Frustrating spins 5/2 on a doubly bridged pair of triangles

All 6 sites have spin s = 5/2. H = Σ J Sᵢ·Sⱼ over 8 bonds:
J = 1 on 1–2, 2–3, 4–5, 5–6
J = −1 on 2–5, 3–4
J = x on 1–3, 4–6
As x rises from 0, bound the first point x* at which the ground state's total spin changes.

Bounds are rounded outwards (lower ones down, upper ones up), and the intercepts and slopes of the states' lines are rounded up. Percentages come from the printed bounds.

Write H = A + xB. For x ≤ 0, Lieb–Mattis applies to the sublattices {1,3,4,6} and {2,5}, of spins 4×5/2 = 10 and 2×5/2 = 5, so S = 5. Let E be the lowest energy with S = 5, and F that of the other 15 sectors. Certified diagonalization (0.7 s) gives, at x = 0:
S | multiplets | energy ≥ | slope ⟨B⟩ ≤
1 | 315 | −32.756 | 3.973
2 | 475 | −34.983 | 6.237
3 | 575 | −37.088 | 8.380
4 | 609 | −39.092 | 10.454
5 | 581 | −41.009 | 12.488
6 | 505 | −37.877 | 12.490
7 | 405 | −34.242 | 12.491
8 | 300 | −30.108 | 12.493
The 8 sectors left out have energy ≥ −30.392.

Split B into solvable pieces:
  S₁·S₃ ≥ −(5/2)×(5/2 + 1) = −8.75; likewise S₄·S₆
So B ≥ −2×8.75 = −17.5. By Weyl, F ≥ −39.092 − 17.5x while E's state at x = 0 gives E ≤ −41.008 + 12.488x, so x* ≥ 1.916/29.988 ≥ 0.0638.

E and F are concave, so they lie above their chords and below their states' lines ⟨A⟩ + x⟨B⟩. The spin holds while one of E's lines is under F's chords, and has changed once one of F's lines is under E's chords. A coarse scan first finds the spin changed at x = 1, so start there.
x = 1: E ≥ −28.7 with line −14.071 − 14.628x, and F ≥ −36.026 (S = 0) with line −27.921 − 8.104x.
  −41.008 + 12.488x minus F's chord is −1.916 at 0 and 7.506 at 1, so x* ≥ 1×1.916/9.422 ≥ 0.20.
  −27.921 − 8.104x minus E's chord is 13.088 at 0 and −7.325 at 1, so x* ≤ 1×13.088/20.413 ≤ 0.65.
x = 0.5: E ≥ −34.766 with line −41.006 + 12.481x, and F ≥ −34.696 (S = 4) with line −38.437 + 7.485x.
  [0, 0.5] is safe: at worst, at 0.5, −34.765 < −34.696.
  −41.006 + 12.481x minus F's chord is −0.0695 at 0.5 and 7.501 at 1, so x* ≥ 0.5 + 0.5×0.0695/7.5705 ≥ 0.504.
  −38.437 + 7.485x minus E's chord is 0.0715 at 0.5 and −2.252 at 1, so x* ≤ 0.5 + 0.5×0.0715/2.3235 ≤ 0.516.
x = 0.52: E ≥ −34.5161 with line −41.0059 + 12.4805x, and F ≥ −34.546 (S = 4) with line −38.4375 + 7.4839x.
  −41.0059 + 12.4805x minus F's chord is −0.06965 at 0.5 and 0.02996 at 0.52, so x* ≥ 0.5 + 0.02×0.06965/0.09961 ≥ 0.5139.
  −38.4375 + 7.4839x minus E's chord is 0.07045 at 0.5 and −0.029772 at 0.52, so x* ≤ 0.5 + 0.02×0.07045/0.100222 ≤ 0.5141.

So 0.5139 ≤ x* ≤ 0.5141. The width is 0.039% of the lower end, and Weyl's bound reached 12% of that end. To first order in x, S = 4 would cross at (−39.092 + 41.009)/(12.488 − 10.454) ≈ 0.942. Classical spins start to cant near 0.500. Further diagonalization finds a ground state with S = 4 at x = 0.516; S = 0 at x = 1; S = 2 at x = 1.5; S = 3 at x = 2; S = 4 at x = 3; S = 5 at x = 5 and 10.